Saturation field of competing exchange on the pendant-spin hexagonal close-packed lattice, J = (0.4, −1, 0.6)

Spins 1/2 sit on the infinite hexagonal close-packed lattice with one extra site hanging from every site. Its 3D cell has four sites (A1, A2, B1, B2), and A1(1,0,0) is A1 shifted by (1,0,0) cells. Each cell's 14 bonds form three symmetry classes:
class 1, J₁ = 0.4: A1–A1(1,0,0), A1–A1(0,1,0), A1–A1(1,1,0), A2–A2(1,0,0), A2–A2(0,1,0), A2–A2(1,1,0) (in a layer, making sheets)
class 2, J₂ = −1: A1–A2, A1–A2(−1,0,0), A1–A2(0,1,0), A1–A2(0,0,−1), A1–A2(−1,0,−1), A1–A2(0,1,−1) (between layers, making a connected net)
class 3, J₃ = 0.6: A1–B1, A2–B2 (to the pendant sites, making dimers)
H = Σ J Sᵢ·Sⱼ − h Σ Sᶻᵢ counts each bond once, with ħ = 1. Bound h*, the least h at which the fully polarized state is a ground state.

Bounds are rounded outwards (lower ones down, upper ones up). Gaps and percentages come from the printed bounds.

Let p₁, p₂, p₃ average the singlet projector Π = 1/4 − S·S by class, and n average ν = 1/2 − Sᶻ. A cell's energy exceeds the polarized state's by −2.4 p₁ + 6p₂ − 1.2 p₃ + 4hn. Since 0 ≤ Πᵢⱼ ≤ νᵢ + νⱼ, and the antiferromagnetic couplings sum to 3 at A1 and 0.6 at B1, h* ≤ 3.

Give a magnon, or one flipped spin, the amplitudes u = −1, −1, 1, 1 on A1, A2, B1, B2 in every cell. A bond's Π is then (Δu)²/2, and by class Σ(Δu)² is 0, 0 and 2 × 2² = 8. So h* ≥ (0.6 × 8)/(2 × 4) = 3/5 = 0.6.

Each of these optimized states lies below the polarized one for h under its entry, by interval arithmetic.
state | h* ≥
one magnon, with Bloch phases (20°, 60°, 0°) per cell | 0.626
four unentangled spins, repeated by (1,0,0) (0,1,0) (0,0,1), with n = 0.05 | 0.571
one 16-site cluster, repeated by (2,0,0) (0,2,0) (0,0,1), with n = 0.08 | 0.572
one 16-site cluster joined by two 4-site gates, repeated by (2,0,0) (0,2,0) (0,0,1), with n = 0.08 | 0.572
A search for compact bound states of two, three or four magnons found none that beats one magnon.

Spread the coefficients of −2.4 p₁ + 6p₂ − 1.2 p₃ + 4hn over a cluster to make an operator W, perhaps with added terms whose weights cancel over equivalent places. If W ≥ 0, then summing its symmetry copies shows that no state lies below the polarized one, so h* ≤ h. Here are six of 45 clusters tried with tuned weights, each the best trade-off of bound and simplicity in its size range, except V, picked as a weaker contrast:
I, a class-1 triangle with three of its 26 neighbours: A1, A1(1,0,0), A1(0,−1,0), B1(1,0,0), A2, A2(0,0,−1)
II, a class-1 triangle with five of its 26 neighbours: A1, A1(1,0,0), A1(0,−1,0), A2, A2(0,0,−1), B1, B1(1,0,0), B1(0,−1,0)
III, a class-2 bond with eight of its 20 neighbours: A1, A2, B1, B2, A1(0,0,1), A2(0,0,−1), A1(1,0,0), A1(0,−1,0), A2(−1,0,0), A2(0,1,0)
IV, a tetrahedron with eight of its 29 neighbours: A1, A2, A2(−1,0,0), A2(0,1,0), A1(0,0,1), B1, A1(1,0,0), A1(−1,0,0), A1(0,1,0), A1(0,−1,0), A1(1,1,0), A1(−1,−1,0)
V, A1 with seven of its 13 neighbours and four further sites: A1, B1, A2, A2(−1,0,0), A2(0,1,0), A2(0,0,−1), A2(−1,0,−1), A2(0,1,−1), A1(0,0,1), A1(0,0,−1), B1(0,0,1), B1(0,0,−1)
VI, A1 with its 13 neighbours: A1, B1, A1(1,0,0), A1(−1,0,0), A1(0,1,0), A1(0,−1,0), A1(1,1,0), A1(−1,−1,0), A2, A2(−1,0,0), A2(0,1,0), A2(0,0,−1), A2(−1,0,−1), A2(0,1,−1)
The table has the best h at which a search by Newton's method certified each, to 0.001, with the number of free weights in brackets.
cluster | sites | equal weights | tuned weights | added pair terms | added three-site terms | gap relative to 0.626 | seconds
I | 6 | 1.985 | 0.702 (4) | 0.696 (8) | 0.696 (16) | 11% | 2
II | 8 | 1.173 | 0.681 (1) | none free | none free | 8.8% | 2
III | 10 | 1.146 | 0.654 (6) | 0.646 (18) | 0.636 (58) | 1.6% | 15
IV | 12 | 2.988 | 0.646 (8) | 0.637 (18) | not run | 1.8% | 18
V | 12 | 0.715 | 0.698 (5) | 0.684 (15) | not run | 9.3% | 13
VI | 14 | 2.019 | 0.640 (6) | 0.632 (14) | not run | 0.96% | 40

At h = 0.65, number the sites of IV from 1 to 12 and share out these weights evenly:
Π, class 1, total −2.4: −0.9 over 1–7, 1–8, 1–9, 1–10, 1–11, 1–12; −1.2 over 2–3, 2–4, 3–4; −0.3 over 7–10, 8–12, 9–11; 0 over 7–11, 8–9, 10–12
Π, class 2, total 6: 2.9 over 1–2, 1–3, 1–4; 1.2 over 2–5, 3–5, 4–5; 1.9 over 2–7, 2–10, 3–8, 3–12, 4–9, 4–11
Π, class 3, total −1.2: −1.2 over 1–6
ν, A sites, total 1.3: 1.1 over 1; 0.1 over 2, 3, 4; −0.1 over 5; 0.2 over 7, 8, 9, 10, 11, 12
ν, B sites, total 1.3: 1.3 over 6
With 1 to 6 flipped spins, W's lowest levels are 0.00076, 0.00028, 0.00027, 0.0012, 0.017, 0.034, and no other sector of flipped spins goes below the least of them. Interval Cholesky factorization proves W ≥ 0.00026 outside the polarized state, where it vanishes, so h* ≤ 0.65. The table's 0.646 comes from a separate certificate at that h, with the weights tuned to seven decimals.

The best upper bound is the table's entry for VI with added pair terms, whose certificate isn't printed. So 0.626 ≤ h* ≤ 0.632. Cluster VI closes 99.7% of the distance from 3 to 0.626. No state tried beats the single magnon's 0.626, but the bounds leave room for one.